Closing an energy window from both sides: 8 electrons in 7 orbitals of the molecule O=[AsH] with its O–As bond stretched to 2.45 Å

The molecule AsHO (SMILES O=[AsH]), with its O–As bond stretched from 1.58 to 2.45 Å. It lies in the xy plane. Bond lengths in Å: As–H 1.57. We keep 8 electrons in 7 localized RHF/def2-SVP orbitals, and freeze the other 34. Filled in the mean field: 1 = s(As), 2 = σ(As–H), 3 = p(O), 4 = σ(O–As). Empty: 5 = pz(As), 6 = σ*(O–As), 7 = σ*(As–H).

H = Σ h_pq E_pq + ½ Σ (pq|rs)(E_pq E_rs − δ_qr E_ps), where E_pq = a_p†a_q + b_p†b_q, and a and b annihilate up and down electrons. Our bounds are for this finite model, defined by these rounded integrals, with h_pq = h_qp, (pq|rs) = (qp|rs) = (rs|pq) and all others zero. Repulsion integrals under 8 were replaced by their mean field. All energies are in millihartree.
h11 = −2743, h22 = −2717, h33 = −2644, h44 = −2725, h55 = −2421, h66 = −2628, h77 = −2165, h12 = −170, h13 = 9, h14 = −204, h16 = 93, h17 = −98, h23 = −4, h24 = −84, h26 = 47, h27 = −136, h34 = −1, h37 = 13, h46 = −92, h47 = −36, h67 = 10
(11|11) = 491, (11|22) = 313, (11|33) = 186, (11|44) = 334, (11|55) = 384, (11|66) = 232, (11|77) = 337, (22|22) = 559, (22|33) = 181, (22|44) = 301, (22|55) = 320, (22|66) = 215, (22|77) = 481, (33|33) = 779, (33|44) = 340, (33|55) = 208, (33|66) = 634, (33|77) = 189, (44|44) = 421, (44|55) = 329, (44|66) = 374, (44|77) = 305, (55|55) = 385, (55|66) = 243, (55|77) = 321, (66|66) = 645, (66|77) = 221, (77|77) = 461
(12|12) = 19, (14|14) = 40, (15|15) = 72, (16|16) = 15, (17|17) = 42, (24|24) = 15, (25|25) = 17, (27|27) = 122, (34|34) = 9, (36|36) = 33, (45|45) = 23, (46|46) = 102, (47|47) = 17, (57|57) = 17
(11|14) = −11, (11|16) = 10, (11|17) = −14, (11|24) = −8, (11|26) = 10, (11|27) = 66, (11|46) = −73, (11|47) = −12, (11|67) = 11, (22|12) = 34, (22|17) = 60, (22|23) = −8, (22|24) = 22, (22|26) = 8, (22|27) = −81, (22|37) = 11, (22|46) = −55, (22|47) = 16, (22|67) = −13, (33|14) = 25, (33|16) = −27, (33|26) = −27, (33|27) = 17, (33|37) = −35, (33|46) = 176, (44|14) = 44, (44|16) = −24, (44|24) = 10, (44|26) = −11, (44|27) = 45, (44|46) = −11, (44|47) = 14, (55|12) = 13, (55|14) = 16, (55|17) = 12, (55|27) = 48, (55|46) = −54, (66|14) = 26, (66|16) = −27, (66|26) = −25, (66|27) = 25, (66|37) = −25, (66|46) = 159, (77|12) = 15, (77|17) = 35, (77|24) = 13, (77|26) = 8, (77|27) = −72, (77|37) = 10, (77|46) = −53, (77|47) = 9, (77|67) = −8
(12|14) = −9, (12|17) = 25, (12|27) = 8, (14|16) = −24, (14|17) = −13, (15|25) = 13, (15|45) = 17, (15|56) = −8, (15|57) = 13, (16|17) = 9, (17|27) = −13, (17|47) = 8, (24|47) = 13, (25|57) = 15, (26|46) = −10, (27|46) = −13, (34|36) = 15, (37|46) = −13, (45|56) = −12, (47|67) = −9

We want a narrow window on the energy E of the lowest singlet. Is the lower bound or the trial state more at fault? The variational 2-RDM (two-electron reduced density matrix) lower bound, or bootstrap, is a semidefinite program. Its unknowns are the one- and two-body moments (expectation values), and it minimizes ⟨H⟩ under conditions that the true state meets. The moments that it finds, the minimizer, need not be those of any state. They can be taken real, and averaged over spin rotations and the changes of orbitals' signs that leave H unchanged. We start with the sum rules ⟨N⟩ = 8, ⟨E_pq N⟩ = 8⟨E_pq⟩ and ⟨S²⟩ = 0, and with ⟨O†O⟩ ≥ 0 for every O that removes two electrons (the P condition), adds two (Q) or moves one (G). At each step we try further conditions, going on to larger ones, up to a limit, if none gains much. We shortlist them by their results, and from that list keep the cheapest that gains at least nine tenths as much as the best. We then try some larger trial states, and take the smallest that would gain more than that condition did. As if full CI were out of reach, we allow at most 416 coefficients.

For orbital 1, say, α1 = a1†a1, β1 = b1†b1, α1′ = 1 − α1, n1 = E11, m1 = 2 − n1, q1 = n1 − 1, S1 is its spin, and z1, s1 and d1 project on zero, single and double occupation. A configuration lists the number of electrons in each orbital. The upper bound comes from a cheap configuration-interaction (CI) trial state, here CI in the configurations 2211110, 2212100, 1212110, 2112110 and 2011112, at −13097.616. Its main configurations, with their weights rounded down, are 2211110 50.2%, 2212100 41.3%, 1212110 7.7%, 2011112 0.37%, 2112110 0.26%. We start from the minimizer's likeliest configuration, and add others, now and later, in order of their gains in perturbation theory. Numbers are computed in floating point unless they are called proved. Proved bounds are rounded outwards. Unproved energies and gains can be off by 1 in their last digit, as we round them so that they add up. Working uses the printed numbers, an expectation value given without working uses the unrounded moments, and a 0 may be a small number rounded.

Step 1. P, Q and G give −13130.908, which leaves a gap of 33.292. We show a few of the moments, rounded, in units of 10⁻⁴. We mostly pick ones that differ a lot from the trial state's, or that a test below depends on.
moment | meaning | trial state | minimizer
q3 | excess electrons in p(O) | 0 | 202
z4 | σ(O–As) empty | 0 | 113
q3m4 | excess electrons in p(O) times holes in σ(O–As) | 0 | 503
S3·S4 | spin correlation of p(O) and σ(O–As) | −1843 | −1386
S4·S6 | spin correlation of σ(O–As) and σ*(O–As) | −3114 | −3589
S5·S6 | spin correlation of pz(As) and σ*(O–As) | −2088 | −1477
E64 | an electron from σ(O–As) to σ*(O–As) | 5996 | 5400
Against the trial state, the minimizer changes the terms of H that move no electrons by +53.01. Among the others, it saves most on moving an electron from σ(O–As) to σ*(O–As) (−25.94), then a pair from σ(As–H) to σ*(As–H) (−19.67), then a pair from σ(O–As) to σ*(O–As) (−10.45).

Erdahl's T1 condition is ⟨O†O + OO†⟩ ≥ 0 for any sum O of products of three annihilators. The three-body terms cancel. T2 is like T1, but for products of a creator followed by two annihilators. The negative eigenvalues of the whole T1 matrix, over spin orbitals, add up to −5380 in those units, with most weight on products of the orbitals 456 (8%), 346 (8%), 334 (8%) and 345 (8%). Those of T2 add up to −28098, led by 3†56 (5%), 5†34 (4%), 5†35 (3%) and 6†46 (3%).

To find the numbered tests, we scan thousands of simple inequalities at the minimizer, and pick a few that it breaks, favouring short ones with a large estimated gain.

(1) X = m4 − q3, or 3 less the electrons in p(O) and σ(O–As), takes integer values, so X² ≥ X.
⟨X⟩ = ⟨m4 − q3⟩ = 5284 − 202 = 5082
⟨X²⟩ = ⟨1 + m4 − s3 + 2 z4 − 2 q3m4⟩ = 10000 + 5284 − 9784 + 2(113) − 2(503) = 4720
⟨½X(X − 1)⟩ = ½(4720) − ½(5082) = −181, which is impossible. The trial state gives 0.

(2) W = 2 S4·S6 + S3·S4 vanishes unless σ(O–As) has an unpaired electron. If only orbital 6 has one too, W ≥ −3/2, and if only 3 has, W ≥ −¾. If both have, W is ¾ in the quartet and −¾ ± ½√3 in the doublets. So, rounding down, W ≥ −(13/8) s4.
⟨(13/8) s4 + 2 S4·S6 + S3·S4⟩ = (13/8)(5057) + 2(−3589) + (−1386) ≈ −346, which is impossible. The trial state gives 161. Mixing in 346/507 ≈ 68% of the trial state would repair it, so alone it can close at most that much of the gap.

Braces limit O to some orbitals. Three sets in braces give the orbitals for each of O's three factors. Doublet or quartet limits O to that spin. We can ask that a few orbitals have a positive reduced density matrix, with only the electron numbers and spins that the other orbitals can complete. Its higher moments are new unknowns, shared with any other condition on those orbitals.
A condition's cost is its number of Lagrange multipliers: one for an equation or inequality, and r(r + 1)/2 for each spin block with r rows, which makes 3724 for P, Q and G. Its least eigenvalue is that of its matrix at the current minimizer, in the moments' units, with a row for each distinct product of operators. Its gain is the rise in the bound when we add it and solve again. A density matrix has a row for each allowed state. Higher moments are chosen to make the least eigenvalue as large as possible, even where kept conditions share them.
To search for good orbitals for a type of condition, we estimate the gains of many choices, solve with up to three of the most promising, and list the best. Other candidates may just take the orbitals of a numbered test. In all we solve with 14 conditions, and list 8.
condition | cost | least eigenvalue | gain
(2) alone | 1 | – | 0.590
density matrix of {3,4} | 15 | −23 | 0.143
(1) for every choice of orbitals | 21 | – | 0.159
T1 on {1,3}{3,6}{3,4,6} | 101 | −254 | 2.190
density matrix of {3,4,6} | 105 | −25 | 7.334
(2) for every choice of orbitals | 210 | – | 0.618
T2 on {3}†{5,6}{1,2,3,4,6} | 235 | −378 | 1.403
quartet T2 on {3,4,5,6} | 300 | −213 | 1.425
We keep the density matrix of {3,4,6}, and the gap falls to 25.958.

We can also lower the upper bound. The trial state has 9 coefficients, one for each spin-adapted configuration, and we try some with more.
trial state | coefficients | fall in energy
the same CI with 2012102, 2210120, 1012112 and 0212120 added | 14 | 11.156
the same CI with 2012102, 2210120, 1012112, 0212120, 2111111, 1211120, 0211112 and 0212102 added | 24 | 13.391
multireference CISD (up to two electrons moved from 2211110 or 2212100) | 253 | 16.126
multireference CISD (up to two electrons moved from 2211110, 2212100 or 1212110) | 299 | 17.838
We move to the same CI with 2012102, 2210120, 1012112 and 0212120 added, at −13108.772, and the gap falls to 14.802.

Step 2.
moment | meaning | trial state | minimizer
d7 | σ*(As–H) doubly occupied | 117 | 206
m2 | holes in σ(As–H) | 260 | 471
s5 | pz(As) singly occupied | 10000 | 9880
m2n7 | holes in σ(As–H) times electrons in σ*(As–H) | 469 | 773
E72 | an electron from σ(As–H) to σ*(As–H) | 0 | −7

The negative eigenvalues of T1 add up to −3590, led by 267 (12%), 345 (7%), 257 (6%) and 237 (5%). Those of T2 add up to −17646, led by 3†27 (3%), 4†27 (3%), 5†35 (3%) and 7†67 (3%).

(3) This tests the amplitude for moving a pair from s(As) to σ(As–H) with the T1 operators u = a2b2a7, v = a1b1a7 and w = a6b6a7, writing (u,v) for ⟨u†v + vu†⟩.
(u,u) = ⟨α2β2α7 + α2′β2′α7′⟩ = ⟨α7 + α2′β2′ − α2′α7 − β2′α7⟩ = 211 + 177 − 191 − 196 = 1
(v,v) = ⟨α1β1α7 + α1′β1′α7′⟩ = ⟨α7 + α1′β1′ − α1′α7 − β1′α7⟩ = 211 + 55 − 65 − 65 = 136
(w,w) = ⟨α6β6α7 + α6′β6′α7′⟩ = ⟨1 − α6 − β6 − α7 + α6β6 + α6α7 + β6α7⟩ = 10000 − 2916 − 2916 − 211 + 92 + 125 + 132 = 4306
(u,v) = ⟨a2†b2†b1a1⟩ = 43
(u,w) = ⟨a6†b6†b2a2⟩ = 134
(v,w) = ⟨a6†b6†b1a1⟩ = −353
For O = 18u − 7v − w, (O,O) = 324(1) + 49(136) + 4306 − 252(43) − 36(134) + 14(−353) = −9308, which is impossible. The trial state gives 7319. So alone it can close at most 9308/16627 ≈ 56% of the gap.

(4) This tests the amplitude for moving an electron from σ(As–H) to σ*(As–H) with the T2 operators u = b7†b5a7, v = a2†a5a7 and w = b7†b2a5.
(u,u) = ⟨β5α7β7′ + β5′α7′β7⟩ = ⟨β7 + β5α7 − β5β7 − α7β7⟩ = 211 + 120 − 127 − 206 = −2, which is already impossible
(v,v) = ⟨α2′α5α7 + α2α5′α7′⟩ = ⟨1 − α2′ − α5 − α7 + α2′α5 + α2′α7 + α5α7⟩ = 10000 − 236 − 5053 − 211 + 129 + 191 + 127 = 4947
(w,w) = ⟨β2α5β7′ + β2′α5′β7⟩ = ⟨α5 − β2′α5 + β2′β7 − α5β7⟩ = 5053 − 138 + 191 − 120 = 4986
(u,v) = ⟨a5†b7†b5a2⟩ = −328
(u,w) = ⟨a7†b5†b2a5⟩ = −328
(v,w) = ⟨−a7†b7†b2a2⟩ = 1261
For O = 19u + v + w, (O,O) = 361(−2) + 4947 + 4986 + 38(−328) + 38(−328) + 2(1261) = −13195, which is impossible. The trial state gives 12128. So alone it can close at most 13195/25323 ≈ 52% of the gap.

T2′ extends T2 by letting each of its two squares add its own single annihilators, on any of the same orbitals, to O.
We solve with 32 conditions, and list 9. From a long list like this one we also drop some at random, but never the best of all.
condition | cost | least eigenvalue | gain
(4) alone | 1 | – | 0.141
(3) alone | 1 | – | 0.226
T1 on {7}{1,2,6}{1,2,6} | 51 | −34 | 0.411
T1 on {1,3}{3,6}{3,4,6} | 101 | −45 | 0.145
density matrix of {1,2,7} | 105 | −2.0 | 0.587
density matrix of {1,2,5,7} | 902 | −2.0 | 1.445
T1 on {1,2,3,4,6,7} | 2695 | −128 | 3.985
T2′ on {1,2,3,7} | 2928 | −73 | 1.506
T2 on {2,3,4,6,7}†{2,4,6}{3,6,7} | 4475 | −105 | 1.743
The last addition has cut the gain of T1 on {1,3}{3,6}{3,4,6} from 2.190 to 0.145. We keep T1 on {1,2,3,4,6,7}, and the gap falls to 10.817.

trial state | coefficients | fall in energy
CI with no singly occupied orbital (DOCI) | 35 | −113.014
CI with a fixed number of electrons in each group of orbitals (2 in {1}, 2 in {2,7}, 2 in {3,5}, 2 in {4,6}) | 37 | −31.582
the same CI with 2111111, 1211120, 1111112, 0211112, 1112102, 0212102, 1112111 and 2112101 added | 38 | 4.655
multireference CISD (up to two electrons moved from 2211110 or 2212100) | 253 | 4.970
We move to the same CI with 2111111, 1211120, 1111112, 0211112, 1112102, 0212102, 1112111 and 2112101 added, at −13113.427, and the gap falls to 6.162.

Step 3.
moment | meaning | trial state | minimizer
s3 | p(O) singly occupied | 10000 | 9915
s5 | pz(As) singly occupied | 10000 | 9731
m2n7 | holes in σ(As–H) times electrons in σ*(As–H) | 575 | 664
S5·S7 | spin correlation of pz(As) and σ*(As–H) | −10 | 42
E73E64 | electrons from p(O) to σ*(As–H) and from σ(O–As) to σ*(O–As) | 0 | 680
Against the trial state, the minimizer changes the terms of H that move no electrons by +6.79. Among the others, it saves most on moving two electrons from p(O) and σ(O–As) to σ*(O–As) and σ*(As–H) (−1.77), then a pair from σ(As–H) to σ*(As–H) (−1.53), then two electrons from σ(As–H) and σ(O–As) to σ*(O–As) and σ*(As–H) (−1.22).

The negative eigenvalues of T1 add up to −670, led by 257 (32%), 456 (19%), 157 (6%) and 156 (5%). Those of T2 add up to −4833, led by 5†35 (9%), 7†57 (4%), 7†67 (4%) and 7†47 (4%).

(5) This tests the amplitude for moving an electron from σ(As–H) to σ*(As–H) with the T1 operators u = a2b5a7, v = a2a5b7 and w = a5a7b7.
(u,u) = ⟨α2β5α7 + α2′β5′α7′⟩ = ⟨α2′ − α2′β5 − α2′α7 + β5α7⟩ = 201 − 121 − 165 + 76 = −9, which is already impossible
(v,v) = ⟨α2α5β7 + α2′α5′β7′⟩ = ⟨α2′ − α2′α5 − α2′β7 + α5β7⟩ = 201 − 110 − 167 + 76 = 0
(w,w) = ⟨α5α7β7 + α5′α7′β7′⟩ = ⟨1 − α5 − α7 − β7 + α5α7 + α5β7 + α7β7⟩ = 10000 − 4991 − 199 − 199 + 104 + 76 + 188 = 4979
(u,v) = ⟨−a5†b7†b5a7⟩ = 28
(u,w) = ⟨−a5†b7†b5a2⟩ = 250
(v,w) = ⟨a7†a2 − a7†a2α5 − a7†a2β7⟩ = −5 − 124 − 2 = −131
For O = 12u − 9v − w, (O,O) = 144(−9) + 81(0) + 4979 − 216(28) − 24(250) + 18(−131) = −10723, which is impossible. The trial state gives 5042.

(6) The spin of pz(As) can couple to σ*(As–H) only while that holds one electron, and S5·S7 is −¾ in a singlet and ¼ in a triplet. So S5·S7 ≤ ¼ s7.
⟨¼ s7 − S5·S7⟩ = ¼(21) − 42 ≈ −37, which is impossible. The trial state gives 19.1.

We solve with 18 conditions, and list 9.
condition | cost | least eigenvalue | gain
T1 on {5}{7}{2,7} | 7 | −51 | 0.141
density matrix of {5,7} | 15 | −18 | 0.095
(6) for every choice of orbitals | 42 | – | 0.095
(5) for every choice of orbitals | 210 | – | 0.132
density matrices of {1,2,5,7} and {2,4,5,7} | 1804 | −2.4 | 0.798
T2 on {2,3,4,6,7}†{2,4,6}{3,6,7} | 4475 | −28 | 0.244
all of T1 | 6958 | −103 | 0.893
quartet T2 | 10878 | −154 | 1.366
T2 on {1,2,4,5,6,7}†{5,7}{1,2,3,4,5,6,7} | 12651 | −130 | 1.165
We keep quartet T2, and the gap falls to 4.796.

trial state | coefficients | fall in energy
the same CI with 2110121 and 2122100 added | 41 | 0.388
the same CI with 2110121, 2122100, 2121110, 0212111, 2010122, 2200121, 0112112 and 2210111 added | 51 | 1.097
CI with at most two singly occupied orbitals | 245 | −113.124
multireference CISD (up to two electrons moved from 2211110 or 2212100) | 253 | 0.315
The condition gained more, so the trial state stays.

Step 4.
moment | meaning | trial state | minimizer
q3 | excess electrons in p(O) | 0 | 53
s3 | p(O) singly occupied | 10000 | 9925
n6n7 | electrons in σ*(O–As) times electrons in σ*(As–H) | 198 | 367
E32 | an electron from σ(As–H) to p(O) | 0 | 439
E73E64 | electrons from p(O) to σ*(As–H) and from σ(O–As) to σ*(O–As) | 0 | 473

The negative eigenvalues of T1 add up to −155, led by 255 (18%), 257 (14%), 155 (13%) and 556 (11%). Those of T2 add up to −846, led by 6†27 (4%), 7†55 (4%), 2†25 (4%) and 7†67 (4%).

We solve with 10 conditions, and list 8.
condition | cost | least eigenvalue | gain
density matrix of {1,3,4,6} | 902 | −0.27 | 0.313
T2′ on {1,4,5,6,7}†{1,4,5,6}{1,4,5,6} | 4560 | −26 | 0.030
all of T1 | 6958 | −32 | 0.121
T2 on {1,2,4,5,6,7}†{5,7}{1,2,3,4,5,6,7} | 12651 | −23 | 0.137
T2 on {1,2,4,6,7}†{1,2,4,5,6,7}{1,2,4,5,6,7} | 19140 | −26 | 0.400
T2′ on {1,2,3,4,5,6,7}†{1,4,5,6}{2,5,6,7} | 26341 | −67 | 0.800
T2′ on {1,2,3,4,6,7} | 30201 | −67 | 2.131
T2 on {1,2,4,5,6,7}†{1,3,4,5,7}{1,2,3,5,6,7} | 42240 | −33 | 0.573
We keep T2′ on {1,2,3,4,6,7}, and the gap falls to 2.665.

trial state | coefficients | fall in energy
the same CI with 2110121, 2122100, 2121110, 0212111, 2010122, 2200121, 0112112 and 2210111 added | 51 | 1.097
CISD (up to two electrons moved from 2211110) | 229 | −7.597
multireference CISD (up to two electrons moved from 2211110 or 2212100) | 253 | 0.315
multireference CISD (up to two electrons moved from 2211110, 2212100 or 1212110) | 299 | 2.027
The condition gained more, so the trial state stays.

We stop here, at our limit of four steps.

These four additions cost 43879. Leaving out each addition in turn would lose 0.661, 0.007, 0.001 and 2.131. For comparison, with the last trial state, P, Q and G would leave 9.623 with all of T1 at a cost of 6958, or 3.127 with all of T2′ at a cost of 74781.

For the conditions that we kept, the Lagrange multipliers write H as a constant plus terms with nonnegative expectation values (a sum-of-squares certificate, too long to print). Rounding them and the trial state, checking in exact arithmetic and rounding the result outwards proves −13116.093 ≤ E ≤ −13113.427.
Evaluating the certificate in the trial state shows where the remaining gap is, rounded so as to add up: 0.022 in P, 0.119 in Q, 0.131 in G, 0.022 in the density matrix of {3,4,6}, 0.050 in T1 on {1,2,3,4,6,7}, 0.056 in quartet T2 and 2.265 in T2′ on {1,2,3,4,6,7}. Full CI, which is affordable here, gives −13115.680, so 2.253 of the gap is the trial state's own error.